Critical couplings of the well r e^(−r) + e^(−4r), from Birman–Schwinger traces

In the continuum in three dimensions, H = −∇² − g v(r) (ħ = 1, mass ½), with v(r) = r e^(−r) + e^(−4r). Bound states with ℓ = 0 appear at couplings g₁ < g₂ < …. Bound the first two from the sums Tₙ = Σⱼ gⱼ⁻ⁿ, then repeat for v multiplied by e^(−r) and for v multiplied by r.

Bounds are rounded outwards (lower ones down, upper ones up). Percentages come from the printed numbers.

At zero energy the reduced radial function obeys f″ = −g v f. Starting from f(∞) = 1, it is regular when the Jost function D(g) = f(0) vanishes. In f = Σ(−g)ⁿfₙ, with f₀ = 1, each fₙ₊₁ is v fₙ integrated twice from infinity. With D = Σ(−g)ⁿdₙ:

v f₀ = r e^(−r) + e^(−4r)
f₁ = (2 + r)e^(−r) + e^(−4r)/16
d₁ = 2 + 1/16 = 33/16 = 2.0625
v f₁ = (2r + r²)e^(−2r) + (2 + 17r/16)e^(−5r) + e^(−8r)/16
f₂ = (7/8 + r + r²/4)e^(−2r) + (97/1000 + 17r/400)e^(−5r) + e^(−8r)/1024
d₂ = 7/8 + 97/1000 + 1/1024 = 124541/128000 ≈ 0.9729766
v f₂ = (7r/8 + r² + r³/4)e^(−3r) + (7/8 + 1097r/1000 + 117r²/400)e^(−6r) + (97/1000 + 1113r/25600)e^(−9r) + e^(−12r)/1024
f₃ = (53/324 + 65r/216 + r²/6 + r³/36)e^(−3r) + (15473/432000 + 323r/9000 + 13r²/1600)e^(−6r) + (20479/15552000 + 371r/691200)e^(−9r) + e^(−12r)/147456
d₃ = 53/324 + 15473/432000 + 20479/15552000 + 1/147456 ≈ 0.2007210
d₄ ≈ 0.02319031, d₅ ≈ 0.001712596

Decimals are shown rounded, and later steps use unrounded values. D is the determinant Π(1 − g/gⱼ) of a positive kernel, so T₁ = d₁, T₂ = d₁T₁ − 2d₂, and so on by Newton's identities:

T₂ = 1089/256 − 124541/64000 = 147709/64000 ≈ 2.307953
T₃ = 4874397/1024000 − 4109853/2048000 + 99891599/165888000 = 27832291/8294400 ≈ 3.355552
T₄ ≈ 6.920826 − 2.245584 + 0.4139870 − 0.09276126 ≈ 4.996468
T₅ ≈ 7.464328

Positivity means Tₙ^(−1/n) < g₁ < Tₙ₋₁/Tₙ. By Bonferroni's inequalities, the first zero of D cut off at order n is a lower bound for odd n and an upper one for even n. A validated node count gives 0.66897786 < g₁ < 0.66897787, and brackets give each printed bound's relative error, from the middle of that interval.

n | Tₙ^(−1/n) | Tₙ₋₁/Tₙ | zero at order n
1 | 0.484 (28%) | none | 0.484 (28%)
2 | 0.658 (1.6%) | 0.894 (34%) | 0.751 (12%)
3 | 0.6679 (0.16%) | 0.688 (2.8%) | 0.6646 (0.65%)
4 | 0.66885 (0.019%) | 0.6716 (0.39%) | 0.66920 (0.033%)
5 | 0.668962 (0.0024%) | 0.66938 (0.060%) | 0.6689702 (0.0011%)

Four traces also define a 2×2 Ritz problem, (T₁ − gT₂)(T₃ − gT₄) = (T₂ − gT₃)², or g² − 9.418591g + 5.863466 = 0. Its roots G₁ ≈ 0.67024 and G₂ ≈ 8.7484 give g₁ ≤ 0.6703, 2.0 times closer than T₃/T₄, and g₂ ≤ 8.75. Taking G₂⁻⁴ ≈ 0.000171 out of T₄ raises that trace's bound from 0.6688584 to g₁ ≥ 0.6688641, which removes 4.8% of its error. Taking G₁⁻² ≈ 2.2261 out of T₂ gives g₂ ≥ 3.49, which is 15% below the node count's g₂ ≈ 4.1211.

For v multiplied by e^(−r):
v f₀ = r e^(−2r) + e^(−5r)
f₁ = (1/4 + r/4)e^(−2r) + e^(−5r)/25
d₁ = 1/4 + 1/25 = 29/100 = 0.29
v f₁ = (r/4 + r²/4)e^(−4r) + (1/4 + 29r/100)e^(−7r) + e^(−10r)/25
f₂ = (7/512 + r/32 + r²/64)e^(−4r) + (233/34300 + 29r/4900)e^(−7r) + e^(−10r)/2500
d₂ = 7/512 + 233/34300 + 1/2500 = 2290129/109760000 ≈ 0.02086488
d₃ ≈ 0.0006686173, d₄ ≈ 0.00001207028
T₂ = 841/10000 − 2290129/54880000 = 2325279/54880000 ≈ 0.04237024
T₃ = 67433091/5488000000 − 66413741/10976000000 + 1783314557/889056000000 ≈ 0.008242408
T₄ ≈ 0.002390298 − 0.0008840500 + 0.0001938990 − 0.00004828113 ≈ 0.001651866
Then g² − 63.23830g + 289.8937 = 0, so 4.9603 ≤ g₁ ≤ 4.976 and, from T₂, 22.4 ≤ g₂ ≤ 58.3.

For v multiplied by r:
v f₀ = r²e^(−r) + r e^(−4r)
f₁ = (6 + 4r + r²)e^(−r) + (1/32 + r/16)e^(−4r)
d₁ = 6 + 1/32 = 193/32 = 6.03125
v f₁ = (6r² + 4r³ + r⁴)e^(−2r) + (6r + 129r²/32 + 17r³/16)e^(−5r) + (r/32 + r²/16)e^(−8r)
f₂ = (57/8 + 21r/2 + 27r²/4 + 2r³ + r⁴/4)e^(−2r) + (7143/50000 + 999r/2500 + 849r²/4000 + 17r³/400)e^(−5r) + (7/32768 + r/1024 + r²/1024)e^(−8r)
d₂ = 57/8 + 7143/50000 + 7/32768 ≈ 7.268074
d₃ ≈ 3.671014, d₄ ≈ 1.016386
T₂ = 37249/1024 − 744250739/51200000 ≈ 21.83983
T₃ ≈ 131.72147 − 43.83557 + 11.01304 ≈ 98.89894
T₄ ≈ 596.48426 − 158.73349 + 22.14081 − 4.06554 ≈ 455.8260
Then g² − 3.383438g + 0.6861798 = 0, so 0.216422 ≤ g₁ ≤ 0.21669 and, from T₂, 1.35 ≤ g₂ ≤ 3.17.

In these two cases node counts give g₁ ≈ 4.9618 and 0.216441, and g₂ ≈ 26.860 and 1.5690, so g₂/g₁ goes from 6.16 to 5.41 and 7.25. Bargmann's 1/T₁ now falls short of g₁ by 31% and 23%, and T₂^(−1/2) by 2.1% and 1.1%.